A lower bound worked in full for metaboric acid (HOBO), (4e, 4o)

The model geometry is planar Cs, with these bond lengths in Å: B–O1 1.32; B–O2 1.21; O1–H 0.96. Angles: O1–B–O2 180°, H–O1–B 117°. H is the Coulomb Hamiltonian of 4 electrons in the 4 natural orbitals of a ¹A′ CASSCF/cc-pVDZ solution, with 9 inner orbitals (8 a′, 1 a″) kept full.

Orbitals (Cs labels; main atomic weights):
1 (a″): π(B–O2); O2 2p 79%, B 2p 18%
2 (a′): in-plane π(B–O2); O2 2p 77%, B 2p 21%
3 (a′): in-plane π*(B–O2); B 2p 61%, O2 2p 20%, non-valence 16%
4 (a″): π*(B–O); B 2p 59%, O2 2p 17%, non-valence 19%

With E_pq = Σ_σ a†_pσ a_qσ, and leaving out the constant energy of the nuclei and inner orbitals, H = Σ h_pq E_pq + ½ Σ (pq|rs)(E_pq E_rs − δ_qr E_ps). The integrals below, rounded to whole millihartrees (mEh), define this finite model, whose lower bounds say nothing about the continuum. Those not related to them by permutation symmetry are zero.
h₁₁ = −2283, h₂₂ = −2272, h₃₃ = −1491, h₄₄ = −1448, h₁₄ = −469, h₂₃ = 473
(11|11) = 646, (22|22) = 635, (33|33) = 566, (44|44) = 563, (11|22) = 583, (11|33) = 534, (11|44) = 576, (22|33) = 574, (22|44) = 530, (33|44) = 519
(12|12) = 29, (13|13) = 16, (14|14) = 165, (23|23) = 167, (24|24) = 16, (34|34) = 23
(11|14) = 175, (11|23) = −154, (12|13) = −11, (12|24) = 10, (12|34) = −21, (13|24) = −16, (13|34) = 6, (14|22) = 149, (14|23) = −134, (14|33) = 115, (14|44) = 127, (22|23) = −169, (23|33) = −125, (23|44) = −114, (24|34) = −5

Enclose its lowest singlet energy E by a trial state and a certificate short enough to check.

Energy bounds are rounded outwards (lower ones down, upper ones up), and floors on eigenvalues and the certificate's constant are rounded down. Gaps come from the printed energies.

The determinant Φ with occupations |2200⟩ has E₀ = 2h₁₁ + 2h₂₂ + (11|11) + (22|22) + 4(11|22) − 2(12|12) = −5555. These orthogonal functions have its spin:
E₃₂E₄₁Φ, with squared norm 4 and coupling to Φ −2(13|24) + 4(14|23) = −504
E₃₂²Φ/2, with coupling to Φ (23|23) = 167, lies −2h₂₂ + 2h₃₃ − (22|22) + (33|33) − 4(11|22) + 4(11|33) + 2(12|12) − 2(13|13) = 1323 above it
E₄₁²Φ/2, with coupling to Φ (14|14) = 165
E₃₁²E₄₂²Φ/4, with coupling to Φ 0
On Φ and these, H − E₀ has the lower triangle [0; −504, 6668; 167, −494, 1323; 165, −494, 0, 1401; 0, −504, 165, 167, 2836]. The coefficients 1, 0.06, −0.1, −0.09, 0.02 give E ≤ −5555 − 65.0703/1.0329 ≤ −5617.99. Full CI, which is numerically exact, gives E ≤ −5619.715, so the correlation energy E₀ − E is 64.715 mEh.

On 4 electrons, H is a sum over pairs of K = (h + h′)/3 + v, where h and h′ act on the pair's two electrons and v is their repulsion. A singlet has on average 3 singlet and 3 triplet pairs. Each costs at least K's lowest eigenvalue for its spin (the D condition). The normalized pair 11 has 2×(−2283)/3 + 646 = −876.0, and 12 has (−2283 − 2272)/3 + 583 ± 29. Here are K's blocks, as rounded lower triangles, each with a floor on its eigenvalues that was proved by exact elimination.
Singlet 11, 14, 22, 23, 33, 44: [−876.0; 26.4, −502.7; 29.0, 14.1, −879.7; −15.6, −37.0, −16.0, −513.3; 16.0, 8.5, 167.0, 46.2, −428.0; 165.0, −41.5, 16.0, −7.1, 23.0, −402.3] ≥ −952.2
Singlet 12, 13, 24, 34: [−906.3; −7.3, −708.0; 2.7, −155.0, −694.0; −150.0, −35.3, 38.7, −437.7] ≥ −951.5
Triplet 12, 13, 24, 34: [−964.3; 14.7, −740.0; 17.3, 113.0, −726.0; 118.0, 47.3, 48.7, −483.7] ≥ −991.9
Triplet 14, 23: [−832.7; −5.0, −847.3] ≥ −848.9
So E ≥ −3×952.2 − 3×991.9 = −5832.3, a gap of 328% of the correlation energy.

Holes give the Q condition. The full shell has the Fock elements F₁₁ = −2283 + 646 + 2×583 − 29 + 2×534 − 16 + 2×576 − 165 = 1539, F₂₂ = −2272 + 635 + 2×583 − 29 + 2×574 − 167 + 2×530 − 16 = 1525, F₃₃ = −1491 + 566 + 2×534 − 16 + 2×574 − 167 + 2×519 − 23 = 2123, F₄₄ = −1448 + 563 + 2×576 − 165 + 2×530 − 16 + 2×519 − 23 = 2161, F₁₄ = 345 and F₂₃ = −341, and the energy tr(h + F) = −146. Its 4 holes have −F for h and the same repulsion, and form 3 singlet and 3 triplet pairs.
Singlet 11, 14, 22, 23, 33, 44: [−380.0; 84.9, −492.3; 29.0, 14.1, −381.7; −15.6, −37.0, −78.3, −475.0; 16.0, 8.5, 167.0, −16.0, −849.3; 165.0, 17.0, 16.0, −7.1, 23.0, −877.7] ≥ −934.6
Singlet 12, 13, 24, 34: [−409.3; −51.3, −670.7; 44.0, −155.0, −682.7; −150.0, 6.0, −5.3, −886.0] ≥ −929.6
Triplet 12, 13, 24, 34: [−467.3; −29.3, −702.7; −24.0, 113.0, −714.7; 118.0, 6.0, 4.7, −932.0] ≥ −961.0
Triplet 14, 23: [−822.3; −5.0, −809.0] ≥ −824.0
So E ≥ −146 − 3×934.6 − 3×961.0 = −5832.8, a gap of 329%.

Subtracting squares first does better. Let γ_pq = ⟨E_pq⟩ and Γ_pq,rs = Σ_στ ⟨a†_pσ a†_qτ a_sτ a_rσ⟩ = Γ_qp,sr = Γ_rs,pq in a real state, so that ⟨H⟩ = Σ h_pq γ_pq + ½ Σ (pr|qs) Γ_pq,rs. ‖B‖² is ⟨B†B⟩ summed over any spin components, P†_pq = a†_p↑a†_q↓ + a†_q↑a†_p↓ (one term if p = q), and σ_pq = a†_p σ a_q with Pauli's matrices.
s₁ = ‖E₂₃ − 0.43E₁₄ + 0.17E₃₂ − 0.17E₄₁‖² = 0.0289γ₁₁ + 0.0289γ₂₂ + γ₃₃ + 0.1849γ₄₄ + 0.2138Γ₁₄,₄₁ + 1.0289Γ₂₃,₃₂ + 0.1462Γ₁₁,₄₄ − 0.4862Γ₁₂,₄₃ − 0.9178Γ₁₃,₄₂ + 0.34Γ₂₂,₃₃
s₂ = ‖σ₂₃ + 0.33σ₂₂ − 0.1σ₃₂‖² = 0.3567γ₂₂ + 3γ₃₃ + 1.98γ₂₃ − 0.3267Γ₂₂,₂₂ − 2.02Γ₂₃,₂₃ − 1.01Γ₂₃,₃₂ − 1.782Γ₂₂,₂₃ + 0.6Γ₂₂,₃₃
s₃ = ‖E₁₄ − 0.17E₃₃ − 0.13E₃₂ + 0.11E₄₁‖² = 0.0121γ₁₁ + 0.0169γ₂₂ + 0.0289γ₃₃ + γ₄₄ + 0.0442γ₂₃ + 1.0121Γ₁₄,₄₁ + 0.0169Γ₂₃,₃₂ + 0.0289Γ₃₃,₃₃ + 0.22Γ₁₁,₄₄ − 0.26Γ₁₂,₄₃ − 0.0286Γ₁₃,₄₂ − 0.3774Γ₁₃,₄₃ + 0.0442Γ₂₃,₃₃
s₄ = ‖P†₁₁ + 0.97P†₁₄ − 0.45P†₂₃‖² = 3.2868 − 1.9409γ₁₁ − 0.2025γ₂₂ − 0.2025γ₃₃ − 0.9409γ₄₄ − 1.94γ₁₄ + 0.5Γ₁₁,₁₁ + 0.9409Γ₁₄,₁₄ + 0.9409Γ₁₄,₄₁ + 0.2025Γ₂₃,₂₃ + 0.2025Γ₂₃,₃₂ + 1.94Γ₁₁,₁₄ − 0.9Γ₁₁,₂₃ − 0.873Γ₁₄,₂₃ − 0.873Γ₁₄,₃₂
s₅ = ‖P†₁₁ + 0.17P†₂₂ + 0.12P†₄₄ + 0.04P†₃₃‖² = 1.0449 − γ₁₁ − 0.0289γ₂₂ − 0.0016γ₃₃ − 0.0144γ₄₄ + 0.5Γ₁₁,₁₁ + 0.01445Γ₂₂,₂₂ + 0.0008Γ₃₃,₃₃ + 0.0072Γ₄₄,₄₄ + 0.17Γ₁₁,₂₂ + 0.04Γ₁₁,₃₃ + 0.12Γ₁₁,₄₄ + 0.0068Γ₂₂,₃₃ + 0.0204Γ₂₂,₄₄ + 0.0048Γ₃₃,₄₄
s₆ = ‖E₁₂ − 0.95E₄₃ + 0.23E₂₄‖² = γ₂₂ + 0.9025γ₃₃ + 0.0529γ₄₄ + Γ₁₂,₂₁ + 0.0529Γ₂₄,₄₂ + 0.9025Γ₃₄,₄₃ − 1.9Γ₁₃,₂₄ + 0.46Γ₁₄,₂₂ − 0.437Γ₂₃,₄₄
s₇ = ‖P†₁₃ + 0.43P†₁₂ − 0.08P†₃₄‖² = 2.3826 − 1.1849γ₁₁ − 0.1849γ₂₂ − 1.0064γ₃₃ − 0.0064γ₄₄ + 0.16γ₁₄ − 0.86γ₂₃ + 0.1849Γ₁₂,₁₂ + 0.1849Γ₁₂,₂₁ + Γ₁₃,₁₃ + Γ₁₃,₃₁ + 0.0064Γ₃₄,₃₄ + 0.0064Γ₃₄,₄₃ + 0.86Γ₁₂,₁₃ + 0.86Γ₁₂,₃₁ − 0.0688Γ₁₂,₃₄ − 0.0688Γ₁₂,₄₃ − 0.16Γ₁₃,₃₄ − 0.16Γ₁₃,₄₃
s₈ = ‖P†₂₂ − 0.17P†₁₁ + 0.11P†₃₃ + 0.01P†₄₄‖² = 1.0411 − 0.0289γ₁₁ − γ₂₂ − 0.0121γ₃₃ − 0.0001γ₄₄ + 0.01445Γ₁₁,₁₁ + 0.5Γ₂₂,₂₂ + 0.00605Γ₃₃,₃₃ + 0.00005Γ₄₄,₄₄ − 0.17Γ₁₁,₂₂ − 0.0187Γ₁₁,₃₃ − 0.0017Γ₁₁,₄₄ + 0.11Γ₂₂,₃₃ + 0.01Γ₂₂,₄₄ + 0.0011Γ₃₃,₄₄
s₉ = ‖P†₁₂ − 0.44P†₁₃ − 0.11P†₃₄‖² = 2.4114 − 1.1936γ₁₁ − γ₂₂ − 0.2057γ₃₃ − 0.0121γ₄₄ − 0.0968γ₁₄ + 0.88γ₂₃ + Γ₁₂,₁₂ + Γ₁₂,₂₁ + 0.1936Γ₁₃,₁₃ + 0.1936Γ₁₃,₃₁ + 0.0121Γ₃₄,₃₄ + 0.0121Γ₃₄,₄₃ − 0.88Γ₁₂,₁₃ − 0.88Γ₁₂,₃₁ − 0.22Γ₁₂,₃₄ − 0.22Γ₁₂,₄₃ + 0.0968Γ₁₃,₃₄ + 0.0968Γ₁₃,₄₃
s₁₀ = ‖E₂₄ − 0.28E₃₄ + 0.16E₂₁‖² = 0.0256γ₁₁ + 1.0784γ₄₄ + 0.32γ₁₄ + 0.0256Γ₁₂,₂₁ + Γ₂₄,₄₂ + 0.0784Γ₃₄,₄₃ + 0.32Γ₁₂,₂₄ − 0.0896Γ₁₃,₂₄ − 0.56Γ₂₄,₄₃

In ⟨H⟩ − 341s₁ − 30.4s₂ − 257s₃ − 25.3s₄ − 270s₅ − 40s₆ − 37.7s₇ − 109s₈ − 57.1s₉ − 82s₁₀, these coefficients change:
constant: −3.2868×25.3 − 1.0449×270 − 2.3826×37.7 − 1.0411×109 − 2.4114×57.1 ≥ −706.28
γ₁₁: −2283 − 0.0289×341 − 0.0121×257 + 1.9409×25.3 + 270 + 1.1849×37.7 + 0.0289×109 + 1.1936×57.1 − 0.0256×82 ≈ −1862.98
γ₂₂: −2272 − 0.0289×341 − 0.3567×30.4 − 0.0169×257 + 0.2025×25.3 + 0.0289×270 − 40 + 0.1849×37.7 + 109 + 57.1 ≈ −2151.04
γ₃₃: −1491 − 341 − 3×30.4 − 0.0289×257 + 0.2025×25.3 + 0.0016×270 − 0.9025×40 + 1.0064×37.7 + 0.0121×109 + 0.2057×57.1 ≈ −1910.17
γ₄₄: −1448 − 0.1849×341 − 257 + 0.9409×25.3 + 0.0144×270 − 0.0529×40 + 0.0064×37.7 + 0.0001×109 + 0.0121×57.1 − 1.0784×82 ≈ −1829.96
γ₁₄: −938 + 1.94×25.3 − 0.16×37.7 + 0.0968×57.1 − 0.32×82 ≈ −915.66
γ₂₃: 946 − 1.98×30.4 − 0.0442×257 + 0.86×37.7 − 0.88×57.1 ≈ 856.62
Γ₁₁,₁₁: 323 − 0.5×25.3 − 0.5×270 − 0.01445×109 ≈ 173.77
Γ₁₂,₁₂: 583 − 0.1849×37.7 − 57.1 ≈ 518.93
Γ₁₂,₂₁: 29 − 40 − 0.1849×37.7 − 57.1 − 0.0256×82 ≈ −77.17
Γ₁₃,₁₃: 534 − 37.7 − 0.1936×57.1 ≈ 485.25
Γ₁₃,₃₁: 16 − 37.7 − 0.1936×57.1 ≈ −32.75
Γ₁₄,₁₄: 576 − 0.9409×25.3 ≈ 552.2
Γ₁₄,₄₁: 165 − 0.2138×341 − 1.0121×257 − 0.9409×25.3 ≈ −191.82
Γ₂₂,₂₂: 317.5 + 0.3267×30.4 − 0.01445×270 − 0.5×109 ≈ 269.03
Γ₂₃,₂₃: 574 + 2.02×30.4 − 0.2025×25.3 ≈ 630.28
Γ₂₃,₃₂: 167 − 1.0289×341 + 1.01×30.4 − 0.0169×257 − 0.2025×25.3 ≈ −162.62
Γ₂₄,₄₂: 16 − 0.0529×40 − 82 ≈ −68.12
Γ₃₃,₃₃: 283 − 0.0289×257 − 0.0008×270 − 0.00605×109 ≈ 274.7
Γ₃₄,₃₄: 519 − 0.0064×37.7 − 0.0121×57.1 ≈ 518.07
Γ₃₄,₄₃: 23 − 0.9025×40 − 0.0064×37.7 − 0.0121×57.1 − 0.0784×82 ≈ −20.46
Γ₄₄,₄₄: 281.5 − 0.0072×270 − 0.00005×109 ≈ 279.55
Γ₁₁,₁₄: 350 − 1.94×25.3 ≈ 300.92
Γ₁₁,₂₂: 29 − 0.17×270 + 0.17×109 = 1.63
Γ₁₁,₂₃: −22 + 0.9×25.3 = 0.77
Γ₁₁,₃₃: 16 − 0.04×270 + 0.0187×109 ≈ 7.24
Γ₁₁,₄₄: 165 − 0.1462×341 − 0.22×257 − 0.12×270 + 0.0017×109 ≈ 26.39
Γ₁₂,₁₃: −308 − 0.86×37.7 + 0.88×57.1 ≈ −290.17
Γ₁₂,₂₄: 20 − 0.32×82 = −6.24
Γ₁₂,₃₁: −22 − 0.86×37.7 + 0.88×57.1 ≈ −4.17
Γ₁₂,₃₄: −32 + 0.0688×37.7 + 0.22×57.1 ≈ −16.84
Γ₁₂,₄₃: −268 + 0.4862×341 + 0.26×257 + 0.0688×37.7 + 0.22×57.1 ≈ −20.23
Γ₁₃,₂₄: −42 + 1.9×40 + 0.0896×82 ≈ 41.35
Γ₁₃,₃₄: 12 + 0.16×37.7 − 0.0968×57.1 ≈ 12.5
Γ₁₃,₄₂: −268 + 0.9178×341 + 0.0286×257 = 52.32
Γ₁₃,₄₃: 230 + 0.3774×257 + 0.16×37.7 − 0.0968×57.1 ≈ 327.5
Γ₁₄,₂₂: 20 − 0.46×40 = 1.6
Γ₁₄,₂₃: −42 + 0.873×25.3 ≈ −19.91
Γ₁₄,₃₂: −32 + 0.873×25.3 ≈ −9.91
Γ₂₂,₂₃: −338 + 1.782×30.4 ≈ −283.83
Γ₂₂,₃₃: 167 − 0.34×341 − 0.6×30.4 − 0.0068×270 − 0.11×109 ≈ 18.99
Γ₂₂,₄₄: 16 − 0.0204×270 − 0.01×109 ≈ 9.4
Γ₂₃,₃₃: −250 − 0.0442×257 ≈ −261.36
Γ₂₃,₄₄: −10 + 0.437×40 = 7.48
Γ₂₄,₄₃: −10 + 0.56×82 = 35.92
Γ₃₃,₄₄: 23 − 0.0048×270 − 0.0011×109 ≈ 21.58
Sharing each, unrounded, among its equal moments gives new integrals, and a new K.
Singlet 11, 14, 22, 23, 33, 44: [−894.44; −3.04, −870.61; 1.63, 1.13, −895.97; 0.54, −14.91, 1.21, −886.07; 7.24, 8.49, 18.99, 17.10, −724.05; 26.39, −36.22, 9.40, 5.29, 21.58, −660.87] ≥ −898.63
Singlet 12, 13, 24, 34: [−896.25; −4.40, −805.23; −6.73, 46.83, −865.12; −18.54, 17.39, 46.73, −749.10] ≥ −898.65
Triplet 12, 13, 24, 34: [−741.91; −0.23, −739.72; 0.49, −5.49, −728.89; 1.69, −4.89, 10.81, −708.18] ≥ −742.03
Triplet 14, 23: [−486.97; −5.00, −560.83] ≥ −561.18
So E ≥ −706.28 − 3×898.65 − 3×742.03 = −5628.32, a gap of 13%, and with the short trial state −5628.32 ≤ E ≤ −5617.99.

What each square buys, with the weights optimized afresh each time:
square | E ≥ with those up to it | E ≥ with all but it
s₁ | −5734.2 | −5754.6
s₂ | −5727.9 | −5673.5
s₃ | −5714.3 | −5661.0
s₄ | −5697.7 | −5646.6
s₅ | −5695.4 | −5697.7
s₆ | −5656.6 | −5635.6
s₇ | −5655.5 | −5645.7
s₈ | −5654.7 | −5655.4
s₉ | −5644.4 | −5653.4
s₁₀ | −5626.8 | −5644.4

A semidefinite program over all squares of aa, a†a† and a†a (DQG) certifies −5621.053 (a gap of 2.1%, in 0.02 s). Adding T1 and T2′, the sums of two squares of cubic operators whose three-electron terms cancel, gives −5620.055 (a gap of 0.53%, in 0.05 s).